The four lowest ²D levels of Fe²³⁺, by Lehmann's method

Fe²³⁺ has three electrons around a clamped point nucleus of charge Z = 26. In the continuum, H = Σᵢ(pᵢ²/2 − 26/rᵢ) + Σᵢ<ⱼ 1/rᵢⱼ hartree. The sector ²D has spin 1/2, L = 2 and even parity, with multiplets at E₁ ≤ E₂ ≤ …. Enclose E₁, E₂, E₃ and E₄.

Bounds and ranges are rounded outwards (lower ends down, upper ends up), with c and η rounded up. Gaps and the last table's ranges come from the printed numbers.

For a large nuclear charge Z, first-order perturbation theory gives:
order as Z → ∞ | configuration | energy | at Z = 26
1 | 1s²3d | −(19/18)Z² + 0.8468Z | −691.54
2 | 1s²4d | −(33/32)Z² + 0.7498Z | −677.63
3 | 1s²5d | −(51/50)Z² + 0.7049Z | −671.19
4 | 1s²6d | −(73/72)Z² + 0.6805Z | −667.70
5 | 1s²7d | −(99/98)Z² + 0.6658Z | −665.59

Lehmann's method needs a proved count of the ²D levels below some ρ. Bazley's inequality 1/r₁₂ ≥ P(P r₁₂ P)⁻¹P gives solvable Hamiltonians below H, where P projects on pairs from a set of hydrogenic and compact Slater-type orbitals. All omitted orbitals of each l are lowered to the first of them (marked ≥) and feel no repulsion, so the lowest state that uses one is infinitely degenerate, and caps every bound.
orbitals | states | cap (core + omitted orbitals) | E₁ ≥ | E₂ ≥ | E₃ ≥ | E₄ ≥ | E₅ ≥
no repulsion | – | – | −713.556 | −697.125 | −689.52 | −685.389 | −682.898
1s, 3d–7d | 240 | ¹S + ≥8d at −669.397 | −696.450 | −682.379 | −675.843 | −672.291 | −670.166
1s, 3d–7d + 2 compact | 297 | ¹S + ≥8d at −666.343 | −693.398 | −679.325 | −672.789 | −669.237 | −667.112
1s, 3d–8d + 5 compact | 880 | ¹S + ≥9d at −664.645 | −692.773 | −678.709 | −672.177 | −668.623 | −666.480
1s, 3d–8d + 14 compact | 3288 | ¹S + ≥9d at −664.390 | −692.402 | −678.379 | −671.881 | −668.346 | −666.215
1s, 3d–10d + 25 compact | 14594 | ¹S + ≥11d at −662.916 | −692.210 | −678.204 | −671.723 | −668.201 | −666.075

From above, 600 Gaussians exp(−Σ aᵢⱼ rᵢ·rⱼ) times (uₓ + iu_y)(vₓ + iv_y), with u and v linear in the rᵢ, projected on ²D, give E₁ ≤ −691.91648, E₂ ≤ −677.9121, E₃ ≤ −671.4300 and E₄ ≤ −667.9088. E₁ and E₂ are at least 13 apart; E₂ and E₃ are at least 6.1 apart; E₃ and E₄ are at least 3.2 apart; E₄ and E₅ are at least 1.8 apart. So exactly four levels lie below ρ = −666.075.

If (H − x)(H − ρ)/(H + c) is negative on a j-dimensional trial space, with H + c > 0, at least j levels lie between x and ρ. For normalized Ritz vectors ψᵢ with values Uᵢ, the inverse is needed only on Rᵢ = (H − Uᵢ)ψᵢ, and only from above (Goerisch). Split H into kinetic and potential energy, T + V. In this sector H ≥ −692.21, so a dilation gives 0.84T + V ≥ −692.21/0.84. Hence H + c ≥ 0.16(T + 400) for c = 889 ≥ 0.16 × 400 + 692.21/0.84. Heat kernels then give a matrix η ≥ ⟨Rᵢ,(T + 400)⁻¹Rⱼ⟩. As (ρ + c)/0.16 ≤ 1400, level i loses about 1400ηᵢᵢ/(ρ − Uᵢ) while that is well below the spacings. Otherwise a higher vector's loss can drag down the levels beneath it. The proved bounds solve the whole 4×4 problem, in ball arithmetic.
25 Gaussians (1.2 s):
  U₁ = −690.727, ‖R₁‖² = 79600, η₁₁ = 0.848, proved E₁ ≥ −844
  U₂ = −677.003, ‖R₂‖² = 79400, η₂₂ = 0.771, proved E₂ ≥ −782
  U₃ = −670.642, ‖R₃‖² = 79300, η₃₃ = 0.726, proved E₃ ≥ −744.2
  U₄ = −667.195, ‖R₄‖² = 79200, η₄₄ = 0.698, proved E₄ ≥ −726.2
80 Gaussians (4.5 s):
  U₁ = −691.896, ‖R₁‖² = 22800, η₁₁ = 0.0203, proved E₁ ≥ −693.03
  U₂ = −677.892, ‖R₂‖² = 22600, η₂₂ = 0.0203, proved E₂ ≥ −682.65
  U₃ = −671.408, ‖R₃‖² = 22400, η₃₃ = 0.0194, proved E₃ ≥ −680.04
  U₄ = −667.885, ‖R₄‖² = 22400, η₄₄ = 0.0199, proved E₄ ≥ −676.03
250 Gaussians (30 s):
  U₁ = −691.9162, ‖R₁‖² = 3670, loss ≈ 1400 × 3.07×10⁻⁴/25.8 = 0.017, proved E₁ ≥ −691.9329
  U₂ = −677.9119, ‖R₂‖² = 3560, loss ≈ 1400 × 3.07×10⁻⁴/11.8 = 0.036, proved E₂ ≥ −677.9482
  U₃ = −671.4298, ‖R₃‖² = 3610, loss ≈ 1400 × 3.04×10⁻⁴/5.35 = 0.080, proved E₃ ≥ −671.5093
  U₄ = −667.908, ‖R₄‖² = 3630, loss ≈ 1400 × 4.25×10⁻⁴/1.83 = 0.33, proved E₄ ≥ −668.231
600 Gaussians (150 s):
  U₁ = −691.91648, ‖R₁‖² = 760, loss ≈ 1400 × 7.47×10⁻⁵/25.8 = 0.0041, proved E₁ ≥ −691.92051
  U₂ = −677.9121, ‖R₂‖² = 731, loss ≈ 1400 × 9.96×10⁻⁵/11.8 = 0.012, proved E₂ ≥ −677.9239
  U₃ = −671.4300, ‖R₃‖² = 769, loss ≈ 1400 × 1.02×10⁻⁴/5.36 = 0.027, proved E₃ ≥ −671.4566
  U₄ = −667.9088, ‖R₄‖² = 831, loss ≈ 1400 × 1.28×10⁻⁴/1.83 = 0.098, proved E₄ ≥ −668.0059

Lower bounds with 600 Gaussians, and gaps relative to binding energies of about 32.0, 18.0, 11.5 and 8.00:
method | E₁ | E₂ | E₃ | E₄
comparison Hamiltonian | −692.210 (0.92%) | −678.204 (1.6%) | −671.723 (2.5%) | −668.201 (3.7%)
Lehmann without the weight 1/(H + c) | −1122 (1300%) | −816 (767%) | −739.5 (592%) | −720.2 (654%)
one vector, ρ = the next comparison level | −691.92360 (0.022%) | −677.9340 (0.12%) | −671.4735 (0.38%) | −668.0060 (1.2%)
one vector, ρ = the bound just proved for the level above | −691.92347 (0.022%) | −677.9332 (0.12%) | −671.4711 (0.36%) | −668.0060 (1.2%)
all four vectors together | −691.92051 (0.013%) | −677.9239 (0.066%) | −671.4566 (0.23%) | −668.0059 (1.2%)
For E₁, moving ρ from −678.204 to −666.075 by including the higher vectors narrows the gap by a factor of 1.8.

The ²D continuum starts at the lowest ¹S level of Fe²⁴⁺, which a separate calculation puts in [−659.9074, −659.9073]. The best enclosures follow, with each binding energy also written as 288/ν². The last two columns are the trial states', and uncertified.
i | Eᵢ | Eᵢ − E₁ | binding | ν | ⟨Σrᵢ⟩ | repulsion
1 | [−691.92051, −691.91648] | 0 | [32.0090, 32.0133] | [2.99937, 2.99958] | 0.554 | 21.26
2 | [−677.9239, −677.9121] | [13.992, 14.009] | [18.004, 18.017] | [3.9981, 3.9996] | 0.992 | 18.93
3 | [−671.4566, −671.4300] | [20.459, 20.491] | [11.522, 11.550] | [4.9935, 4.9996] | 1.55 | 17.85
4 | [−668.0059, −667.9088] | [23.91, 24.02] | [8.001, 8.099] | [5.963, 6.000] | 2.24 | 17.27